Three Coulomb attractions of strengths 4, 4 and 1 between masses 2, 3 and ∞

In the 3D continuum (ħ = 1), three particles with masses 2, 3 and ∞ have
H = p₁²/4 + p₂²/6 − 4/r₁₂ − 4/r₁₃ − 1/r₂₃.
E is the bottom of the spectrum, with particle 3 fixed.

Final and intermediate bounds are rounded outwards (lower ones down, upper ones up), with their coefficients rounded in the safe direction and the minima after the result to the nearest. Gaps come from the printed bounds.

1. Pairs. If the momentum k is conjugate to a separation r, then ak² − g/r is a hydrogen atom, so at least −g²/(4a). A sum of such terms is at least the sum of their minima. If each particle splits its kinetic energy equally among its pairs, they get a = 5/24, 1/8, 1/12, and E ≥ −(16/(5/24) + 16/(1/8) + 1/(1/12))/4 = −54.2.

2. Better shares. Each of these momenta is conjugate to its pair's separation, and is squared using p₃ as a name for −p₁ − p₂:
k₁₂ = 0.4p₁ − 0.6p₂, k₁₂² = 0.4p₁² + 0.6p₂² − 0.24p₃²
k₁₃ = 3p₁/4 − p₃/4, k₁₃² = 3p₁²/4 − 3p₂²/16 + p₃²/4
k₂₃ = 0.8p₂ − p₃/5, k₂₃² = −0.16p₁² + 0.8p₂² + p₃²/5
The kinetic energy is at least 0.263k₁₂² + 0.205k₁₃² + 0.0591k₂₃², term by term:
p₁²: 0.4·0.263 + (3/4)·0.205 − 0.16·0.0591 ≤ 1/4
p₂²: 0.6·0.263 − (3/16)·0.205 + 0.8·0.0591 ≤ 1/6
p₃²: −0.24·0.263 + (1/4)·0.205 + 0.2·0.0591 ≤ 0
So E ≥ −(16/0.263 + 16/0.205 + 1/0.0591)/4 ≥ −38.96.

3. Local energy. The positive ψ = exp(−4.8r₁₂ − 8r₁₃ − 3r₂₃) cancels every 1/r, and by Barta's inequality E is at least the least value of
Hψ/ψ = −9.6 − 16 − 3/2 − 19.2·cos θ₁ − 4.8·cos θ₂,
where θᵢ is the triangle's angle at i. The cosine terms are largest on a line with particle 3 in the middle, where they give 19.2 + 4.8 = 24. So E ≥ −51.1.

4. A trial state. Any state's mean energy bounds E from above. Put r₁₂ = x + y, r₁₃ = x + z, r₂₃ = y + z, with volume r₁₂r₁₃r₂₃ dx dy dz. For the weight exp(−αx − βy − γz), let Π = αβγ. In units of 1/Π³, the overlap (the integral of 1) is 2(α + β + γ)(αβ + αγ + βγ) − 4Π, and the integral of 1/r₁₂ is 2α²β² + (α + β + γ)Π. By parts, ψ = e^(−F) has ⟨p²⟩ = ⟨∇²F⟩/2. Take ψ = exp(−r₁₂ − 5r₁₃/2 − 2r₂₃).
ψ² has (α, β, γ) = (7, 6, 9), Π = 378 and overlap 2·22·159 − 4·378 = 5484. 1/r₁₂ gives 2·42² + 8316 = 11844, 1/r₁₃ gives 2·63² + 8316 = 16254 and 1/r₂₃ gives 2·54² + 8316 = 14148.
Then p₁² gives 11844 + (5/2)·16254 = 52479 and p₂² gives 11844 + 2·14148 = 40140. The kinetic energy is (1/4)·52479 + (1/6)·40140 = 79239/4 and the net attraction is 4·11844 + 4·16254 + 14148 = 126540.
Multiplying the exponents by λ gives ⟨H⟩ ≤ 3.6123λ² − 23.074λ. At λ ≈ 3.194, E ≤ −23.074²/(4·3.6123) ≤ −36.84.

Result: −38.96 ≤ E ≤ −36.84. Relative to the trial state's total binding, 36.84, the gaps are 47.1% (equal shares), 5.8% (tuned shares) and 38.7% (local energy). A large basis gives −37.27 (uncertified), 1.69 above the lower bound and 0.43 below the upper.

In the trial state at λ = 3.194, ⟨p₁²⟩ ≈ 97.624, ⟨p₂²⟩ ≈ 74.671 and ⟨p₃²⟩ ≈ 128.23. The pair terms of step 2 then average:
12: 0.263·53.077 − 4·6.8982 ≈ −13.63, against the minimum −15.21
13: 0.205·91.275 − 4·9.4667 ≈ −19.16, against the minimum −19.51
23: 0.0591·69.763 − 8.2401 ≈ −4.12, against the minimum −4.23

Second case. Three particles with masses 2, 3 and ∞ have
H = p₁²/4 + p₂²/6 − 6/r₁₂ − 1/r₁₃ − 4/r₂₃.

1. Pairs. If each particle splits its kinetic energy equally among its pairs, they get a = 5/24, 1/8, 1/12, and E ≥ −(36/(5/24) + 1/(1/8) + 16/(1/12))/4 = −93.2.

2. Better shares. Each of these momenta is conjugate to its pair's separation, and is squared using p₃ as a name for −p₁ − p₂:
k₁₂ = 0.74p₁ − 0.26p₂, k₁₂² = 0.74p₁² + 0.26p₂² − 0.1924p₃²
k₁₃ = 0.8p₁ − p₃/5, k₁₃² = 0.8p₁² − 0.16p₂² + p₃²/5
k₂₃ = 5p₂/8 − 3p₃/8, k₂₃² = −15p₁²/64 + 5p₂²/8 + 3p₃²/8
The kinetic energy is at least 0.329k₁₂² + 0.0497k₁₃² + 0.142k₂₃², term by term:
p₁²: 0.74·0.329 + 0.8·0.0497 − (15/64)·0.142 ≤ 1/4
p₂²: 0.26·0.329 − 0.16·0.0497 + (5/8)·0.142 ≤ 1/6
p₃²: −0.1924·0.329 + 0.2·0.0497 + (3/8)·0.142 ≤ 0
So E ≥ −(36/0.329 + 1/0.0497 + 16/0.142)/4 ≥ −60.56.

3. Local energy. The positive ψ = exp(−7.2r₁₂ − 2r₁₃ − 12r₂₃) cancels every 1/r, and by Barta's inequality E is at least the least value of
Hψ/ψ = −21.6 − 1 − 24 − 7.2·cos θ₁ − 28.8·cos θ₂,
where θᵢ is the triangle's angle at i. The cosine terms are largest on a line with particle 3 in the middle, where they give 28.8 + 7.2 = 36. So E ≥ −82.6.

4. A trial state. Take ψ = exp(−3r₁₂/2 − 3r₁₃/2 − 7r₂₃/2).
ψ² has (α, β, γ) = (6, 10, 10), Π = 600 and overlap 2·26·220 − 4·600 = 9040. 1/r₁₂ gives 2·60² + 15600 = 22800, 1/r₁₃ gives 2·60² + 15600 = 22800 and 1/r₂₃ gives 2·100² + 15600 = 35600.
Then p₁² gives (3/2)·22800 + (3/2)·22800 = 68400 and p₂² gives (3/2)·22800 + (7/2)·35600 = 158800. The kinetic energy is (1/4)·68400 + (1/6)·158800 = 130700/3 and the net attraction is 6·22800 + 22800 + 4·35600 = 302000.
Multiplying the exponents by λ gives ⟨H⟩ ≤ 4.8194λ² − 33.407λ. At λ ≈ 3.466, E ≤ −33.407²/(4·4.8194) ≤ −57.89.

Result: −60.56 ≤ E ≤ −57.89. Relative to the trial state's total binding, 57.89, the gaps are 61.0% (equal shares), 4.6% (tuned shares) and 42.7% (local energy). A large basis gives −58.56 (uncertified).

Since ⟨k²⟩ ≥ ⟨1/r⟩², step 2 also shows that the true ground state has Σ a(⟨1/r⟩ − g/(2a))² ≤ 60.56 − 57.89 = 2.67. Hence
⟨1/r₁₂⟩ lies within √(2.67/0.329) of 6/(2·0.329), so between 6.26 and 11.97; the trial state has 8.74.
⟨1/r₁₃⟩ lies within √(2.67/0.0497) of 1/(2·0.0497), so between 2.7 and 17.4; the trial state has 8.74.
⟨1/r₂₃⟩ lies within √(2.67/0.142) of 4/(2·0.142), so between 9.7 and 18.5; the trial state has 13.6.

Third case. Three particles with masses 2, 3 and ∞ have
H = p₁²/4 + p₂²/6 − 6/r₁₂ − 2/r₁₃ − 3/r₂₃.

1. Pairs. If each particle splits its kinetic energy equally among its pairs, they get a = 5/24, 1/8, 1/12, and E ≥ −(36/(5/24) + 4/(1/8) + 9/(1/12))/4 = −78.2.

2. Better shares. Each of these momenta is conjugate to its pair's separation, and is squared using p₃ as a name for −p₁ − p₂:
k₁₂ = 0.65p₁ − 0.35p₂, k₁₂² = 0.65p₁² + 0.35p₂² − 0.2275p₃²
k₁₃ = 3p₁/4 − p₃/4, k₁₃² = 3p₁²/4 − 3p₂²/16 + p₃²/4
k₂₃ = 0.6p₂ − 0.4p₃, k₂₃² = −0.24p₁² + 0.6p₂² + 0.4p₃²
The kinetic energy is at least 0.319k₁₂² + 0.0955k₁₃² + 0.121k₂₃², term by term:
p₁²: 0.65·0.319 + (3/4)·0.0955 − 0.24·0.121 ≤ 1/4
p₂²: 0.35·0.319 − (3/16)·0.0955 + 0.6·0.121 ≤ 1/6
p₃²: −0.2275·0.319 + (1/4)·0.0955 + 0.4·0.121 ≤ 0
So E ≥ −(36/0.319 + 4/0.0955 + 9/0.121)/4 ≥ −57.28.

3. Local energy. The positive ψ = exp(−7.2r₁₂ − 4r₁₃ − 9r₂₃) cancels every 1/r, and by Barta's inequality E is at least the least value of
Hψ/ψ = −21.6 − 4 − 27/2 − 14.4·cos θ₁ − 21.6·cos θ₂,
where θᵢ is the triangle's angle at i. The cosine terms are largest on a line with particle 3 in the middle, where they give 21.6 + 14.4 = 36. So E ≥ −75.1.

4. A trial state. Take ψ = exp(−2r₁₂ − 5r₁₃/2 − 4r₂₃).
ψ² has (α, β, γ) = (9, 12, 13), Π = 1404 and overlap 2·34·381 − 4·1404 = 20292. 1/r₁₂ gives 2·108² + 47736 = 71064, 1/r₁₃ gives 2·117² + 47736 = 75114 and 1/r₂₃ gives 2·156² + 47736 = 96408.
Then p₁² gives 2·71064 + (5/2)·75114 = 329913 and p₂² gives 2·71064 + 4·96408 = 527760. The kinetic energy is (1/4)·329913 + (1/6)·527760 = 681753/4 and the net attraction is 6·71064 + 2·75114 + 3·96408 = 865836.
Multiplying the exponents by λ gives ⟨H⟩ ≤ 8.3993λ² − 42.668λ. At λ ≈ 2.540, E ≤ −42.668²/(4·8.3993) ≤ −54.18.

Result: −57.28 ≤ E ≤ −54.18. Relative to the trial state's total binding, 54.18, the gaps are 44.3% (equal shares), 5.7% (tuned shares) and 38.6% (local energy). A large basis gives −54.72 (uncertified).

Since ⟨k²⟩ ≥ ⟨1/r⟩², step 2 also shows that the true ground state has Σ a(⟨1/r⟩ − g/(2a))² ≤ 57.28 − 54.18 = 3.1. Hence
⟨1/r₁₂⟩ lies within √(3.1/0.319) of 6/(2·0.319), so between 6.28 and 12.53; the trial state has 8.90.
⟨1/r₁₃⟩ lies within √(3.1/0.0955) of 2/(2·0.0955), so between 4.7 and 16.2; the trial state has 9.40.
⟨1/r₂₃⟩ lies within √(3.1/0.121) of 3/(2·0.121), so between 7.3 and 17.5; the trial state has 12.1.